Two-electron density-matrix bounds for phosphorus trichloride (PCl₃), (6e, 6o)

The model geometry is C3v, with these bond lengths in Å: each P–Cl 2.06. Angle: Cl1–P–Cl2 101°. H is the Coulomb Hamiltonian of 6 electrons in the 6 natural orbitals of a ¹A′ CASSCF/def2-SVP solution, with 30 inner orbitals (19 a′, 11 a″) kept full. This finite model is defined by its integrals in double precision, and its lower bounds say nothing about the continuum.

Orbitals (Cs labels; main atomic weights; outer means beyond the valence shells):
1 (a″): σ(P–Cl2, P–Cl3); Cl2/Cl3 3p 56%, P 3p 28%
2 (a′): σ(P–Cl1); Cl1 3p 64%, P 3p 19%
3 (a′): on P; P 3p 46%, P 3s 43%
4 (a′): σ*(P–Cl1); P 3p 57%, Cl1 3p 24%
5 (a″): σ*(P–Cl2, P–Cl3); P 3p 57%, Cl2/Cl3 3p 19%, non-valence 18%
6 (a′): partly outer

The determinant Φ with occupations |222000⟩ lies at −1718.7416 hartree. E is H's lowest singlet eigenvalue, in millihartree (mEh) from there, and −E will be called the correlation energy. How closely does each positivity condition bound E, and what does it forbid?

Energy bounds are rounded outwards (lower ones down, upper ones up). The gaps and percentages that follow come from the printed numbers, and are rounded down where marked ≥.

⟨H⟩ is linear in the one- and two-electron density matrices (the moments), so its minimum under conditions that every state obeys is a lower bound, here certified in interval arithmetic. The minimizing moments are called the optimum. With annihilators a, occupations n = a†a and their total N, ⟨B†B⟩ ≥ 0 for any linear combination B of monomials aa (D), a†a† (Q) or a†a (G). For aaa (T1) or a†aa (T2), the three-electron terms cancel in ⟨B†B + BB†⟩ ≥ 0. The moments are spin-invariant, and obey the sum rules ⟨X(N − 6)⟩ = ⟨XS_z⟩ = 0 for X = 1 or a†a. So the 6 electrons form 6 singlet and 9 triplet pairs, as do the 6 holes. The 204 distinct moments fill blocks of these sizes.
operators | A′ | A″
D, Q, spin 0 | 13 | 8
D, Q, spin 1 | 7 | 8
G, spin 0 | 20 | 16
G, spin 1 | 20 | 16
T1, spin 1/2 | 36 | 34
T1, spin 3/2 | 8 | 12
T2, spin 1/2 | 112 | 104
T2, spin 3/2 | 44 | 46

H couples Φ by V = 91 mEh to a function with occupations |220020⟩ that lies Δ = 756 above it, so those two alone reach about Δ/2 − √(V² + Δ²/4) = −11. Full CI (95 ¹A′ functions) gives a state Ψ with the leading weights |222000⟩ 0.961, |220020⟩ 0.012, |220200⟩ 0.0085, |202200⟩ 0.0042, |202101⟩ 0.0029, |220101⟩ 0.0025 and occupations 1.996, 1.978, 1.948, 0.035, 0.029, 0.014. Ψ proves E ≤ −40.3707 and is numerically exact, so a lower bound's gap to that is its own slack. Among cheaper upper bounds, CISD (31 functions) gives −39.60, CISDT (64 functions) gives −39.74 and CISDTQ (89 functions) gives −40.3683.

In the ladder, Pauli caps each spin orbital at one electron. An eigenvalue is the least value of a condition's mean square over B with coefficients of norm 1, and the last column has those below −10⁻⁵ of the next two conditions, at each optimum.
conditions | E ≥ | gap | gap over −E | seconds | eigenvalues
D | −983 | 942.6293 | 2335% | 0.03 | Q −2.0, G −6.0
D+Pauli | −736 | 695.6293 | 1723% | 0.03 | Q −1.0, G −2.6
DQ | −94.3 | 53.9293 | 134% | 0.04 | G −0.32, T1 −0.071
DG | −45.92 | 5.5493 | 14% | 0.05 | Q −0.015, T1 −0.011
DQG | −43.71 | 3.3393 | 8.3% | 0.07 | T1 −0.0036, T2 −0.0060
DQG+T1 | −40.986 | 0.6153 | 1.5% | 0.1 | T2 −0.0013
DQG+T2 | −40.4023 | 0.0316 | 0.078% | 0.5 | –
DQG+T1+T2 | −40.4023 | 0.0316 | 0.078% | 0.6 | –

D alone lets orbital 3 [on P] hold 2.87 electrons, and Pauli closes 26% of the D gap.

The D+Pauli optimum violates Q, for example on orbital 2 [σ(P–Cl1)]. For B = a†₂↑a†₂↓, B†B = (1−n₂↑)(1−n₂↓) = 1 − n₂↑ − n₂↓ + n₂↑n₂↓ has the mean 0.009 in Ψ, but −0.944 in that optimum. In all, Q closes 92% of the D+Pauli gap. Imposing this inequality alone gives E ≥ −609, or 20% of the gain from Q.

The DQ optimum violates G, for example on orbitals 4 [σ*(P–Cl1)] and 6 [partly outer]. Take B₁ = a†₆↓a₄↓ and B₂ = a†₄↑a₆↑.
rounded mean of | Ψ | DQ
B₁†B₁ = n₄↓(1−n₆↓) = n₄↓ − n₄↓n₆↓ | 0.017 | 0.003
B₂†B₂ = (1−n₄↑)n₆↑ = n₆↑ − n₄↑n₆↑ | 0.007 | −0.002
B₁†B₂ = a†₄↓a₆↓a†₄↑a₆↑ = a†₄↑a†₄↓a₆↓a₆↑ | 0.006 | 0.025
The last column's −0.002 for B₂ is already impossible, and the cross term makes it worse. For B = B₁ − B₂, ⟨B†B⟩ = 0.003 − 0.002 − 2×0.025 = −0.049, against 0.012 in Ψ. In all, G closes 94% of the DQ gap. Imposing this 2×2 block alone gives E ≥ −89.6, or 9.3% of the gain from G. All of G on these 2 orbitals gives E ≥ −88.9, or 11% of that gain.

The DG optimum violates Q, for example on orbitals 1 [σ(P–Cl2, P–Cl3)] and 5 [σ*(P–Cl2, P–Cl3)]. Take B₁ = a†₅↑a†₅↓ and B₂ = a†₁↑a†₁↓.
rounded mean of | Ψ | DG
B₁†B₁ = (1−n₅↑)(1−n₅↓) = 1 − n₅↑ − n₅↓ + n₅↑n₅↓ | 0.984 | 0.984
B₂†B₂ = (1−n₁↑)(1−n₁↓) = 1 − n₁↑ − n₁↓ + n₁↑n₁↓ | 0.001 | −0.001
B₁†B₂ = a₅↓a₅↑a†₁↑a†₁↓ = a†₁↑a†₁↓a₅↓a₅↑ | −0.031 | −0.053
The last column's −0.001 for B₂ is already impossible, and the cross term makes it worse. For B = B₁ + 11B₂, ⟨B†B⟩ = 0.984 − 121×0.001 − 22×0.053 = −0.303, against 0.423 in Ψ. In all, Q closes 40% of the DG gap. Imposing this 2×2 block alone gives E ≥ −45.62, or 14% of the gain from Q. All of Q on these 2 orbitals gives E ≥ −45.49, or 19% of that gain.

The DQG optimum violates T1, for example on orbitals 1 [σ(P–Cl2, P–Cl3)], 3 [on P] and 5 [σ*(P–Cl2, P–Cl3)]. For B = a₅↑a₃↑a₁↑ (braces are anticommutators), {B†, B} = n₁↑n₃↑n₅↑ + (1−n₁↑)(1−n₃↑)(1−n₅↑) = 1 − n₁↑ − n₃↑ − n₅↑ + n₁↑n₃↑ + n₁↑n₅↑ + n₃↑n₅↑ has the mean 0.0005 in Ψ, but −0.0007 in that optimum. In all, T1 closes 82% of the DQG gap. Imposing this inequality alone gives E ≥ −43.63, or 2.9% of the gain from T1. All of T1 on these 3 orbitals gives E ≥ −43.63, or 2.9% of that gain.

The DQG optimum violates T2, for example on orbitals 2 [σ(P–Cl1)], 3 [on P], 4 [σ*(P–Cl1)] and 6 [partly outer]. Take B₁ = a†₄↓a₃↑a₂↑, B₂ = a†₃↓a₄↑a₂↑ and B₃ = a†₃↓a₆↑a₂↑.
rounded mean of | Ψ | DQG
{B₁†, B₁} = n₂↑n₃↑(1−n₄↓) + (1−n₂↑)(1−n₃↑)n₄↓ = n₄↓ + n₂↑n₃↑ − n₂↑n₄↓ − n₃↑n₄↓ | 0.9630 | 0.9698
{B₂†, B₂} = n₂↑(1−n₃↓)n₄↑ + (1−n₂↑)n₃↓(1−n₄↑) | 0.0127 | 0.0118
{B₃†, B₃} = n₂↑(1−n₃↓)n₆↑ + (1−n₂↑)n₃↓(1−n₆↑) | 0.0088 | 0.0056
{B₁†, B₂} = −[n₂↑ + (1−n₂↑)]a†₃↑a†₃↓a₄↓a₄↑ = −a†₃↑a†₃↓a₄↓a₄↑ | 0.0909 | 0.1010
{B₁†, B₃} = [n₂↑ + (1−n₂↑)]a†₃↑a†₃↓a₆↑a₄↓ = a†₃↑a†₃↓a₆↑a₄↓ | −0.0347 | −0.0364
{B₂†, B₃} = [n₂↑(1−n₃↓) − (1−n₂↑)n₃↓]a†₄↑a₆↑ = (n₂↑ − n₃↓)a†₄↑a₆↑ | −0.0085 | −0.0076
For B = B₁ − 10B₂ − 7B₃, the last column gives ⟨B†B + BB†⟩ = 0.9698 + 100×0.0118 + 49×0.0056 − 20×0.1010 + 14×0.0364 − 140×0.0076 = −0.1502, against 0.1420 in Ψ. In all, T2 closes 99.1% of the DQG gap. Imposing this 3×3 block alone gives E ≥ −43.56, or 4.5% of the gain from T2. All of T2 on these 4 orbitals gives E ≥ −42.39, or 40% of that gain.

The DQG+T1 optimum violates T2, for example on orbitals 1 [σ(P–Cl2, P–Cl3)], 2 [σ(P–Cl1)], 3 [on P] and 5 [σ*(P–Cl2, P–Cl3)]. Take B₁ = a†₅↓a₂↑a₁↑, B₂ = a†₅↓a₃↑a₁↑, B₃ = a†₃↓a₅↑a₁↑ and B₄ = a†₂↓a₅↑a₁↑.
rounded mean of | Ψ | DQG+T1
{B₁†, B₁} = n₁↑n₂↑(1−n₅↓) + (1−n₁↑)(1−n₂↑)n₅↓ = n₅↓ + n₁↑n₂↑ − n₁↑n₅↓ − n₂↑n₅↓ | 0.97465 | 0.97572
{B₂†, B₂} = n₁↑n₃↑(1−n₅↓) + (1−n₁↑)(1−n₃↑)n₅↓ | 0.97089 | 0.97039
{B₃†, B₃} = n₁↑(1−n₃↓)n₅↑ + (1−n₁↑)n₃↓(1−n₅↑) | 0.01226 | 0.01252
{B₄†, B₄} = n₁↑(1−n₂↓)n₅↑ + (1−n₁↑)n₂↓(1−n₅↑) | 0.00071 | 0.00221
{B₁†, B₂} = [n₁↑(1−n₅↓) − (1−n₁↑)n₅↓]a†₂↑a₃↑ = (n₁↑ − n₅↓)a†₂↑a₃↑ | −0.00213 | −0.00222
{B₁†, B₃} = −[n₁↑ + (1−n₁↑)]a†₂↑a†₃↓a₅↓a₅↑ = −a†₂↑a†₃↓a₅↓a₅↑ | −0.01949 | −0.02141
{B₁†, B₄} = −[n₁↑ + (1−n₁↑)]a†₂↑a†₂↓a₅↓a₅↑ = −a†₂↑a†₂↓a₅↓a₅↑ | 0.00675 | 0.00756
{B₂†, B₃} = −[n₁↑ + (1−n₁↑)]a†₃↑a†₃↓a₅↓a₅↑ = −a†₃↑a†₃↓a₅↓a₅↑ | 0.10699 | 0.10726
{B₂†, B₄} = [n₁↑ + (1−n₁↑)]a†₂↓a†₃↑a₅↓a₅↑ = a†₂↓a†₃↑a₅↓a₅↑ | −0.01949 | −0.02141
{B₃†, B₄} = −[n₁↑n₅↑ − (1−n₁↑)(1−n₅↑)]a†₂↓a₃↓ = (1 − n₁↑ − n₅↑)a†₂↓a₃↓ | −0.00221 | −0.00184
For B = B₁ − 4B₂ + 34B₃ − 13B₄, the last column gives ⟨B†B + BB†⟩ = 0.97572 + 16×0.97039 + 1156×0.01252 + 169×0.00221 + 8×0.00222 − 68×0.02141 − 26×0.00756 − 272×0.10726 − 104×0.02141 + 884×0.00184 = −0.06091, against 0.14306 in Ψ. In all, T2 closes 95% of the DQG+T1 gap. Imposing this 4×4 block alone gives E ≥ −40.979, or 1.2% of the gain from T2. All of T2 on these 4 orbitals gives E ≥ −40.968, or 3.1% of that gain.

The optima's moments, here and above, are uncertified. In this selection, n with no arrow counts both spins, and S is an orbital's spin.
rounded mean of | Ψ | DQG+T1+T2 | DQG+T1 | DQG | DQ
n₁ | 1.996 | 1.996 | 1.995 | 1.993 | 1.957
n₂ | 1.978 | 1.978 | 1.978 | 1.976 | 1.945
n₃ | 1.948 | 1.948 | 1.946 | 1.946 | 1.945
n₄ | 0.035 | 0.035 | 0.036 | 0.039 | 0.053
n₅ | 0.029 | 0.030 | 0.030 | 0.030 | 0.058
n₆ | 0.014 | 0.014 | 0.014 | 0.017 | 0.042
a†₅↑a†₅↓a₃↓a₃↑ | −0.107 | −0.107 | −0.107 | −0.104 | −0.114
a†₄↑a†₄↓a₃↓a₃↑ | −0.091 | −0.091 | −0.092 | −0.101 | −0.111
a†₄↑a†₄↓a₂↓a₂↑ | −0.065 | −0.065 | −0.066 | −0.067 | −0.134
S₄·S₆ | −0.005 | −0.005 | −0.004 | −0.003 | 0.003

So −40.4023 ≤ E ≤ −40.3707. CISD provably holds at least 39.60/43.71 ≥ 90.5% of the correlation energy by DQG, and 39.60/40.4023 ≥ 98.0% by DQG+T1+T2.